Quenched free energy of a disordered Ising spin-glass chain in a field

Ising spins ± sit on an infinite chain. A step adds a spin, with weight x if it equals the last one or y if not, times u if it is +. Steps are independently of type A with (x, y) = (1, 3) or B with (x, y) = (3, 1), equally likely, and u = 2 throughout. Bound γ = lim ⟨ln Z⟩/N = −βf per step.

Bounds are rounded outwards (lower ones down, upper ones up), as are the least and greatest ratios below. Gaps come from the printed numbers.

The state is the last spin, + or −. From the old state (row) to the new (column), the transfer matrices are A = [2 3; 6 1] and B = [6 1; 2 3].

By Jensen, averaging Z itself bounds γ from above: (1/2)A + (1/2)B = [4 2; 4 2] has the characteristic polynomial λ² − 6λ and top eigenvalue 6, so γ ≤ 1.7918. Multiplying each type's matrix by some c > 0 only adds ⟨ln c⟩ to γ, but can improve this annealed bound (Morita). Annealing shifts the types' frequencies to 0.472 and 0.528, and c = (9, 8) counters that. It gives [66 35; 70 33]/2, with eigenvalue (99 + √10889)/4 ≈ 50.8376, and subtracting (1/2) ln 9 + (1/2) ln 8 leaves γ ≤ 1.7904. Such weights on runs of 2, 3 and 4 steps give 1.790007, 1.789950 and 1.7899385. From below, ln Z is convex in the entries' logarithms, so each entry may be replaced by its geometric mean: [3.4641 1.7321; 3.4641 1.7321] has eigenvalue 5.1962, and γ ≥ 1.6479.

End the product of matrices with the column e = (3, 4), which doesn't change γ. A step M after the k steps W multiplies Z by a weighted mean of the ratios of WMe's components to We's, whatever came earlier. So the mean logarithms of the least and greatest ratio bound γ.
k = 0: Ae = (18, 22): 11/2 to 6; Be = (22, 18): 9/2 to 22/3. So (1/2) ln(11/2) + (1/2) ln(9/2) ≤ γ ≤ (1/2) ln 6 + (1/2) ln(22/3), or 1.604 ≤ γ ≤ 1.893.
k = 1: AAe = (102, 130): 17/3 to 65/11; ABe = (98, 150): 49/9 to 75/11; BAe = (130, 102): 17/3 to 65/11; BBe = (150, 98): 49/9 to 75/11. So (1/2) ln(17/3) + (1/2) ln(49/9) ≤ γ ≤ (1/2) ln(65/11) + (1/2) ln(75/11), or 1.714 ≤ γ ≤ 1.849.
k = 2: AAAe = (594, 742): 371/65 to 99/17; AABe = (646, 738): 369/65 to 19/3; ABAe = (566, 882): 283/49 to 147/25; ABBe = (594, 998): 297/49 to 499/75; BAAe = (742, 594): 371/65 to 99/17; BABe = (738, 646): 369/65 to 19/3; BBAe = (882, 566): 283/49 to 147/25; BBBe = (998, 594): 297/49 to 499/75. So 1.758 ≤ γ ≤ 1.819.
k = 3: AAAAe = (3414, 4306): 569/99 to 5.804; AAABe = (3506, 4614): 5.902 to 6.219; AABAe = (3778, 4278): 713/123 to 5.849; AABBe = (4182, 4562): 6.181 to 123/19; ABAAe = (3266, 5046): 841/147 to 5.771; ABABe = (3414, 5074): 5.752 to 6.032; ABBAe = (3462, 5858): 577/99 to 5.870; ABBBe = (3778, 6582): 6.360 to 6.596; BAAAe = (4306, 3414): 569/99 to 5.804; BAABe = (4614, 3506): 5.902 to 6.219; BABAe = (4278, 3778): 713/123 to 5.849; BABBe = (4562, 4182): 6.181 to 123/19; BBAAe = (5046, 3266): 841/147 to 5.771; BBABe = (5074, 3414): 5.752 to 6.032; BBBAe = (5858, 3462): 577/99 to 5.870; BBBBe = (6582, 3778): 6.360 to 6.596. The unrounded ratios give 1.776 ≤ γ ≤ 1.804.

Gaps are relative to the plain annealed bound's excess over the last row's midpoint, 0.0019.
k | sequences | γ ≥ | γ ≤ | gap | time
3 | 16 | 1.776 | 1.804 | 1474% | <0.01 s
4 | 32 | 1.783 | 1.796 | 684% | <0.01 s
5 | 64 | 1.7872 | 1.7927 | 289% | <0.01 s
6 | 128 | 1.7887 | 1.7912 | 132% | <0.01 s
7 | 256 | 1.7893 | 1.7905 | 63% | <0.01 s
8 | 512 | 1.78968 | 1.79019 | 27% | <0.01 s
10 | 2,048 | 1.789885 | 1.789986 | 5.3% | 0.01 s
12 | 8,192 | 1.789925 | 1.789946 | 1.1% | 0.05 s
14 | 32,768 | 1.7899334 | 1.7899376 | 0.22% | 0.2 s
16 | 131,072 | 1.78993509 | 1.78993591 | 0.043% | 0.7 s

The periodic chain AB = [18 11; 38 9] grows at 1.7695 per step, below γ. Long pure stretches, with eigenvalues (3 + √73)/2 and (9 + √17)/2, give 1.8171, above γ.